Order of two Bloch levels at Γ in a simple cubic lattice with space group Pn3̄m

A particle in the infinite continuum has H = −∇² + V, with

V = −0.1 C₁ − 0.4 C₂ − 0.2 C₃
C₁ = cos(x + y) − cos(x − y) + cyclic
C₂ = cos x cos y cos z
C₃ = cos 2x sin y sin z + cyclic

Lengths are in units of a/2π and energies of (2πħ/a)²/2m, for a cube of side a. Reciprocal vectors G = (h, j, l) have integer entries, and |G|² = h² + j² + l².

At Bloch vector k = (0, 0, 0), sector A is odd under (x, y, z) → (−x, y + π, z + π), (x, −z + π, −y + π) and (x + π, y + π, −z). Sector B is even under (y, x, z), and odd under (−x, y + π, z + π) and (x, −y + π, −z + π). Bound their lowest levels, E_A and E_B, and Δ = E_B − E_A. “+ cyclic” adds the two images, under x → y → z → x, of all the terms before it in its sum.

Bounds and percentage ranges are rounded outwards (lower limits down, upper ones up). Percentages and bounds on Δ come from the printed numbers.

Term by term V ≥ −(0.1×6 + 0.4×1 + 0.2×3) = −1.6, and subdividing the cell proves V ≥ v = −0.401.

Sector A has symmetrized waves of kinetic energy 1, 5, 5, …, of which 16 are needed.

function | kinetic energy t | mean square
f₁ = sin y − sin z | 1 | 1
f₂ = cos 2x sin y − cos 2x sin z | 5 | 1/2
f₃ = sin x cos 2y − sin x cos 2z | 5 | 1/2
f₄ = cos 2y sin z − sin y cos 2z | 5 | 1/2
f₅ = cos x sin 2y cos z − cos x cos y sin 2z | 6 | 1/4
f₆ = cos 2x cos 2y sin z − cos 2x sin y cos 2z | 9 | 1/4
f₇ = sin 3y − sin 3z | 9 | 1
f₈ = sin x sin 3y sin z − sin x sin y sin 3z | 11 | 1/4
f₉ = cos 2x sin 3y − cos 2x sin 3z | 13 | 1/2
f₁₀ = sin 3y cos 2z − cos 2y sin 3z | 13 | 1/2
f₁₁ = cos 3x sin 2y cos z − cos 3x cos y sin 2z | 14 | 1/4
f₁₂ = sin 2x cos 3y cos z − sin 2x cos y cos 3z | 14 | 1/4
f₁₃ = cos x cos 3y sin 2z − cos x sin 2y cos 3z | 14 | 1/4
f₁₄ = cos 2x sin 3y cos 2z − cos 2x cos 2y sin 3z | 17 | 1/4
f₁₅ = cos 3x cos 3y sin 2z − cos 3x sin 2y cos 3z | 22 | 1/4
f₁₆ = sin 2x sin 4y sin 2z − sin 2x sin 2y sin 4z | 24 | 1/4

C₁f₁ = f₁ + f₃ + f₄
C₂f₁ = (1/2) f₅
C₃f₁ = −(1/2) f₂ − (1/2) f₃ − (1/2) f₆ + (1/2) f₈
Vf₁ = −0.1 f₁ + 0.1 f₂ − 0.1 f₄ − 0.2 f₅ + 0.1 f₆ − 0.1 f₈
C₁f₅ = (1/2) f₅ + (1/2) f₁₂ + (1/2) f₁₃
C₂f₅ = (1/8) f₁ + (1/8) f₂ − (1/8) f₄ − (1/8) f₆ + (1/8) f₇ + (1/8) f₉ + (1/8) f₁₀ + (1/8) f₁₄
C₃f₅ = −(1/8) f₅ − (1/8) f₁₁ − (1/4) f₁₂ − (1/8) f₁₃ − (1/8) f₁₅ + (1/8) f₁₆
Vf₅ = −0.05 f₁ − 0.05 f₂ + 0.05 f₄ − 0.025 f₅ + 0.05 f₆ − 0.05 f₇ − 0.05 f₉ − 0.05 f₁₀ + 0.025 f₁₁ − 0.025 f₁₃ − 0.05 f₁₄ + 0.025 f₁₅ − 0.025 f₁₆

So f₁ has energy θ = 1 − 0.1 = 0.9, and squared couplings (after normalization) w₂ = 0.1²/2 = 0.005, w₄ = 0.1²/2 = 0.005, w₅ = 0.2²/4 = 0.01, w₆ = 0.1²/4 = 0.0025 and w₈ = 0.1²/4 = 0.0025. Orthogonal to f₁ and f₅, H ≥ t + v ≥ 5 − 0.401 = 4.599. So E = 0.8948 is a lower bound if the Schur complement of H − E on f₁ and f₅ is nonnegative. Each other function lowers that by at most the product of its couplings over t + v − E, which leaves [[a, b], [b, c]], with
a = 0.0052 − 0.01/3.7042 − 0.0025/7.7042 − 0.0025/9.7042 ≥ 0.00191
c = 1.27005 − 0.0025/3.7042 − 0.003125/7.7042 − 0.0025/11.7042 − 0.0003125/12.7042 − 0.000625/15.7042 − (1/6400)/20.7042 − (1/6400)/22.7042 ≥ 1.26867
|b| = |−0.05 + 0.005/3.7042 − 0.00125/7.7042| ≤ 0.04882
As a > 0 and ac ≥ b², E_A ≥ 0.8948. From above, f₁ + u f₅ has energy (0.9 − 0.1 u + 1.49375 u²)/(1 + 0.25 u²), and u = 0.039 gives E_A ≤ 0.8981.

Sector B starts at t = 1, 2, 3, …, of which 13 are needed.

function | t | mean square
g₁ = cos z | 1 | 1/2
g₂ = cos x cos y | 2 | 1/4
g₃ = sin x sin y cos z | 3 | 1/8
g₄ = cos 2x cos z + cos 2y cos z | 5 | 1/2
g₅ = sin x sin 2z + sin y sin 2z | 5 | 1/2
g₆ = sin 2x cos y sin z + cos x sin 2y sin z | 6 | 1/4
g₇ = cos x cos y cos 2z | 6 | 1/8
g₈ = sin 2x sin 2y | 8 | 1/4
g₉ = cos 2x cos 2y cos z | 9 | 1/8
g₁₀ = cos 2x sin y sin 2z + sin x cos 2y sin 2z | 9 | 1/4
g₁₁ = sin x sin y cos 3z | 11 | 1/8
g₁₂ = sin 2x sin 2y cos 2z | 12 | 1/8
g₁₃ = cos 3x sin 2y sin z + sin 2x cos 3y sin z | 14 | 1/4

C₁g₁ = −2 g₃ − g₅
C₂g₁ = (1/2) g₂ + (1/2) g₇
C₃g₁ = (1/2) g₃ + (1/2) g₁₀ + (1/2) g₁₁
Vg₁ = −0.2 g₂ + 0.1 g₃ + 0.1 g₅ − 0.2 g₇ − 0.1 g₁₀ − 0.1 g₁₁
C₁g₂ = −g₆ − (1/2) g₈
C₂g₂ = (1/4) g₁ + (1/4) g₄ + (1/4) g₉
C₃g₂ = (1/4) g₆ + (1/4) g₁₂ + (1/4) g₁₃
Vg₂ = −0.1 g₁ − 0.1 g₄ + 0.05 g₆ + 0.05 g₈ − 0.1 g₉ − 0.05 g₁₂ − 0.05 g₁₃

Here θ = 1, and w₂ = 0.2²/2 = 0.02, w₃ = 0.1²/4 = 0.0025, w₅ = 0.1² = 0.01, w₇ = 0.2²/4 = 0.01, w₁₀ = 0.1²/2 = 0.005 and w₁₁ = 0.1²/4 = 0.0025. Keeping g₁ and g₂, with E = 0.973 below 3 − 0.401:
a = 0.027 − 0.0025/1.626 − 0.01/3.626 − 0.01/4.626 − 0.005/7.626 − 0.0025/9.626 ≥ 0.01962
c = 0.5135 − 0.01/3.626 − 0.00125/4.626 − 0.00125/6.626 − 0.0025/7.626 − 0.000625/10.626 − 0.00125/12.626 ≥ 0.50979
b = −0.1
As a > 0 and ac ≥ b², E_B ≥ 0.973. From above, g₁ + u g₂ has energy (1 − 0.2 u + u²)/(1 + 0.5 u²), and u = 0.2 gives E_B ≤ 0.9804.

So far 0.0749 ≤ Δ ≤ 0.0856, which already puts A lower. Now let P project on a sector's n functions of least kinetic energy, listed above or not. Ritz's upper bound ignores the rest. Schur's lower bound keeps the couplings to them, but lowers V to −0.401 among them. Aronszajn's lowers W = V + 0.401 ≥ 0 to WP(PWP)⁻¹PW, and also bounds the second level, which Temple's inequality needs.

sector | n | Ritz (upper) | Schur | Aronszajn | Temple | (upper − best lower)/splitting | time
A | 1 | 0.9000 | 0.8945 | 0.8946 | 0.8932 | 6.8% | 4 ms
A | 4 | 0.8975 | 0.8948 | 0.8948 | 0.8937 | 3.4% | 4 ms
A | 11 | 0.89502896 | 0.89502821 | 0.89502822 | 0.89502603 | 0.00094% | 4 ms
B | 1 | 1.000 | 0.961 | 0.964 | 0.925 | 46% | 4 ms
B | 3 | 0.9792 | 0.9735 | 0.9736 | 0.9534 | 7.1% | 4 ms
B | 7 | 0.97492 | 0.97410 | 0.97410 | 0.96847 | 1.0% | 4 ms
B | 17 | 0.9741499 | 0.9741454 | 0.9741454 | 0.9740922 | 0.0057% | 5 ms
B | 40 | 0.97414562 | 0.97414560 | 0.97414560 | 0.97414535 | 2.5×10⁻⁵% | 8 ms

Hence 0.07911664 ≤ Δ ≤ 0.07911740, and A is lower. Among all the levels at this k (uncertified), E_A is shared by bands 2 and 3 and E_B is shared by bands 4 to 6.

First-order perturbation theory gives Δ = 0.1. Second order gives 0.9 − 0.01/4 − 0.01/5 − 0.0025/8 − 0.0025/10 ≈ 0.8949375 for A, which is provably too low, by 0.11% to 0.12% of |Δ|. For B it gives 1 − 0.02/1 − 0.0025/2 − 0.01/4 − 0.01/5 − 0.005/8 − 0.0025/10 ≈ 0.9733750, which is provably too low, by about 0.97% of |Δ|.

Against E_B ≈ 0.9741456, at n = 7 the Ritz value, 0.9749176, is 0.0007720 too high and the Schur bound, 0.9741011, is 0.0000445 too low. The omitted part of the state has mean kinetic energy 9.5 and mean potential 0.06 (uncertified), where the bound assumes −0.401. Giving every omitted function the least of their kinetic energies, 8, makes the Schur bound 0.9739082, which multiplies its error by 5.3. Using the floor −1.6 instead makes the Schur bound 0.9739585, which multiplies its error by 4.2.